The ground-state spin of Fe₁₂ as a triangulated polyhedron with 12 vertices

All 12 sites are Fe³⁺ (s = 5/2). H = Σ J Sᵢ·Sⱼ over 30 bonds (model values, cm⁻¹):
J = 10 on the path 1–2–…–12, 1–4, 1–8, 1–9, 2–4, 2–7, 2–8, 3–5, 3–7, 4–9, 4–10, 5–7, 5–10, 6–10, 6–11, 7–11, 8–11, 8–12, 9–12, 10–12
Without diagonalizing, which total spin from 0 to 30 has the least energy E(S)? M is the total Sᶻ.

Bounds, including those in the coupled state's steps, are rounded outwards (lower ones down, upper ones up). Differences and the percentage come from the printed bounds.

Lieb–Mattis fails on the loop 1–2–4–1, with its 3 antiferromagnetic bonds. A best collinear state turns 3, 4, 6, 8, 10 down and frustrates 10 bonds, for an energy −1875 + 2×625 = −625 and |M| = 5. Others tie with it at |M| = 0 and 10.

S(A) sums the spins on the sites A, and a ⊗ b → c gives the sizes of two spins and of their sum. In a coupled state Sᵢ acts as gᵢS(A) (projection theorem), with g = 1 at first. Joining A to B adds the energy K times the product S(A)·S(B), where K = Σ J gᵢgⱼ over the bonds between them:
  Align S(1,7,10) to 15/2: g = 1/3.
  Align S(2,5) to 5: g = 1/2.
  Align S(4,6,8) to 15/2: g = 1/3.
  Align S(9,11) to 5: g = 1/2.
  S(1,7,10) with S(4,6,8), 15/2 ⊗ 15/2 → 7: product (56 − 63.75 − 63.75)/2 = −35.75, K = 6×10×(1/3)×(1/3) = 20/3, energy −715/3; g scales by 1/2 and 1/2.
  S(1,4,6,7,8,10) with S₃, 7 ⊗ 5/2 → 19/2: product (99.75 − 56 − 8.75)/2 = 17.5, K = 2×10×(1/6) = 10/3, energy 175/3; g scales by (56 + 17.5)/99.75 = 14/19 and 5/19.
  S(1,3,4,6,7,8,10) with S(2,5), 19/2 ⊗ 5 → 9/2: product (24.75 − 99.75 − 30)/2 = −52.5, K = 8×10×(7/57)×(1/2) + 2×10×(5/19)×(1/2) = 430/57, energy −7525/19; g scales by (99.75 − 52.5)/24.75 = 21/11 and −10/11.
  S(1…8,10) with S₁₂, 9/2 ⊗ 5/2 → 7: product (56 − 24.75 − 8.75)/2 = 11.25, K = 2×10×(49/209) = 980/209, energy 11025/209; g scales by (24.75 + 11.25)/56 = 9/14 and 5/14.
  S(1…8,10,12) with S(9,11), 7 ⊗ 5 → 2: product (6 − 56 − 30)/2 = −40, K = 8×10×(63/418)×(1/2) + 2×10×(5/14)×(1/2) > 9.6001, energy < −384.00.
So min E ≤ −715/3 + 175/3 − 7525/19 + 11025/209 − 384.00 < −907.30, with S = 2. A matrix-product state certifies E(0) ≤ −957.34. Any sector with a lower bound above that is out.

Split H − 50M into solvable pieces and their symmetry images, whose minima add up to a lower bound. M′ is a piece's own M:
  2.5 S(1,2,4)² − 12.5M′ is least at spin 3/2: 2.5×3.75 − 12.5×(3/2) = −9.375 [8 images]
  2.5 S(1,2,8)² − 12.5M′ is least at spin 3/2: 2.5×3.75 − 12.5×(3/2) = −9.375 [8 images]
  2.5 S(2,7,8)² is least at spin 1/2: 2.5×0.75 = 1.875; likewise S(4,5,10)², S(4,9,10)² and S(7,8,11)²
Bonds in several pieces get their full J: 2×5 = 10 on 1–2, 1–4, 2–4, 2–7, 4–10 (and bonds equivalent by symmetry). The pieces' fields total 4×12.5 = 50 on every site. Subtract the squares' s(s+1) terms, 1312.5. The sum is −8×9.375 − 8×9.375 + 4×1.875 − 1312.5 = −1455, so at M = S, E(S) ≥ −1455 + 50S. That reaches −957.34 at S ≈ 9.95, and excludes S ≥ 10.

A moment bound minimizes ⟨H⟩ requiring only ⟨O†O⟩ ≥ 0 for spin polynomials O of a given degree (at degree 3, scalars and vectors on connected sites), and that S² acts as S(S+1) in the moments used. Optimality adds two facts about a sector's lowest state: ⟨[H, Sᵢ·Sⱼ×Sₖ]⟩ = 0, and ⟨[O, [H, O]]⟩ ≥ 0 for O = Σ c Sᵢ·Sⱼ. Certified bounds on E(S) (costs are for S = 0), with a dash where one wasn't run:
S | multiplets | degree 1 (13 moments, <0.1 s) ≥ | degree 2 (330, 0.3 s) ≥ | + optimality (330, 0.5 s) ≥ | + degree 3 (3821, 26 s) ≥ | trial ≤
0 | 1,949,156 | −1169.51 | −983.54 | −979.69 | −966.38 | −957.34
1 | 5,696,691 | −1173.23 | −984.44 | −980.45 | −967.39 | −956.67
2 | 9,010,561 | −1170.14 | −980.37 | −976.25 | −963.67 | −951.94
3 | 1.2×10⁷ | −1161.98 | −971.08 | −966.82 | −954.95 | –
4 | 1.3×10⁷ | −1148.58 | −956.22 | – | – | –
5 | 1.4×10⁷ | −1129.74 | −935.63 | – | – | –
6 | 1.5×10⁷ | −1105.29 | −909.32 | – | – | –
7 | 1.4×10⁷ | −1075.09 | −877.38 | – | – | –
8 | 1.3×10⁷ | −1039.03 | −839.78 | – | – | –
9 | 1.1×10⁷ | −997.03 | −796.52 | – | – | –
The spins not listed are already excluded.

Degree 1 removes none; degree 2 removes S = 4 to 9; optimality removes none; degree 3 removes S = 3. E(0) is enclosed to 9.04 cm⁻¹ (0.94% of 957.34). The bounds don't decide among S = 0, 1 and 2. The trial energy for S = 1 is 0.67 cm⁻¹ above that for 0, and E(1) is enclosed to 10.72.

Uncertified, symmetrized ⟨Sᵢ·Sⱼ⟩ at S = 0 in the last relaxation (trial state in brackets), for one bond of each symmetry class: −3.89 (−3.85) on 1–2, −2.35 (−2.26) on 1–4, −2.84 (−2.90) on 2–4, −3.78 (−3.76) on 2–7, −2.59 (−2.57) on 4–10.